Solvable potentials from below for a well between two plateaus

A particle on the line has H = −d²/dx² + V with V = 12 tanh⁴x + 2 tanh²x + (1/4) tanh x (ħ²/2m = 1). E₀ < E₁ < … are its levels. Bound the first levels from below, each by its own solvable potential, and enclose the spacing E₁ − E₀.

Bounds are rounded outwards (lower ones down, upper ones up). Percentages and bounds on E₁ − E₀ come from the rounded numbers as printed.

Put t = tanh x ∈ (−1, 1), so that t′ = 1 − t² and V = 12t⁴ + 2t² + t/4, which tends to 55/4 on the left and 57/4 on the right.

By the min–max principle, V ≥ V₀ + C everywhere puts each level at least C above the matching level of V₀. The best V₀ can differ for each n.

Level n = 0. The Rosen–Morse potential V₀ = 6t² + t/5 has levels eₙ = 6 − (2 − n)² − (1/100)/(2 − n)² while 2 − n > √10/10, and a continuum from 29/5. Since
  V − V₀ + 2/5 = 12t⁴ − 4t² + t/20 + 2/5 = 12(t² − 1/6)² + (t/20 + 1/15) ≥ 0
min–max gives E₀ ≥ 799/400 − 2/5 = 639/400.

Level n = 1. The Rosen–Morse potential V₀ = 12t² + t/5 has levels eₙ = 12 − (3 − n)² − (1/100)/(3 − n)² while 3 − n > √10/10, and a continuum from 59/5. Since
  V − V₀ + 13/6 = 12t⁴ − 10t² + t/20 + 13/6 = 12(t² − 5/12)² + (t/20 + 1/12) ≥ 0
min–max gives E₁ ≥ 3199/400 − 13/6 = 6997/1200.

Level n = 2. The Rosen–Morse potential V₀ = 63t²/4 + 7t/20 has levels eₙ = 63/4 − (7/2 − n)² − (49/1600)/(7/2 − n)² while 7/2 − n > √70/20, and a continuum from 77/5. Since
  V − V₀ + 33/8 = 12t⁴ − 55t²/4 − t/10 + 33/8 = 12(t² − 7/12)² + (1/4)(t − 1/5)² + 19/600 ≥ 0
min–max gives E₂ ≥ 48551/3600 − 33/8 = 33701/3600.

Upper bounds. The eigenvalues of H on any two-dimensional subspace, its Ritz values, lie above E₀ and E₁ in turn. Take φ = (sech x)^(7/3) and the orthogonal χ = tφ. Matrix elements are taken as (g, Hh) = ∫(g′h′ + Vgh). Averaging over the normalized φ², (n + 14/3)⟨tⁿ⁺¹⟩ = n⟨tⁿ⁻¹⟩, so ⟨t⟩ = 0, ⟨t²⟩ = 3/17, ⟨t³⟩ = 0, ⟨t⁴⟩ = 27/391, ⟨t⁵⟩ = 0 and ⟨t⁶⟩ = 405/11339. Then
  (φ, Hφ) = ⟨12t⁴ + 67t²/9 + t/4⟩ = 324/391 + 67/51 = 2513/1173
  (φ, Hχ) = ⟨12t⁵ + 88t³/9 + t²/4 − 7t/3⟩ = 3/68
  (χ, Hχ) = ⟨12t⁶ + 118t⁴/9 + t³/4 − 20t²/3 + 1⟩ = 4860/11339 + 354/391 − 20/17 + 1 = 13125/11339
  ‖χ‖² = ⟨t²⟩ = 3/17
The Ritz values solve (E − 2513/1173)(E − 4375/667) = 3/272, so E₀ ≤ 148001/34017 − √((75124/34017)² + 3/272) < 2.14 and E₁ ≤ 148001/34017 + √((75124/34017)² + 3/272) < 6.57.

So 1.59 ≤ E₀ ≤ 2.14 and 5.83 ≤ E₁ ≤ 6.57, which gives 3.69 ≤ E₁ − E₀ ≤ 4.98. Numerically (not certified) the levels are 2.105, 6.522 and 10.493, so the lower bounds 1.59, 5.83 and 9.36 miss by 12%, 16% and 26% of the first spacing.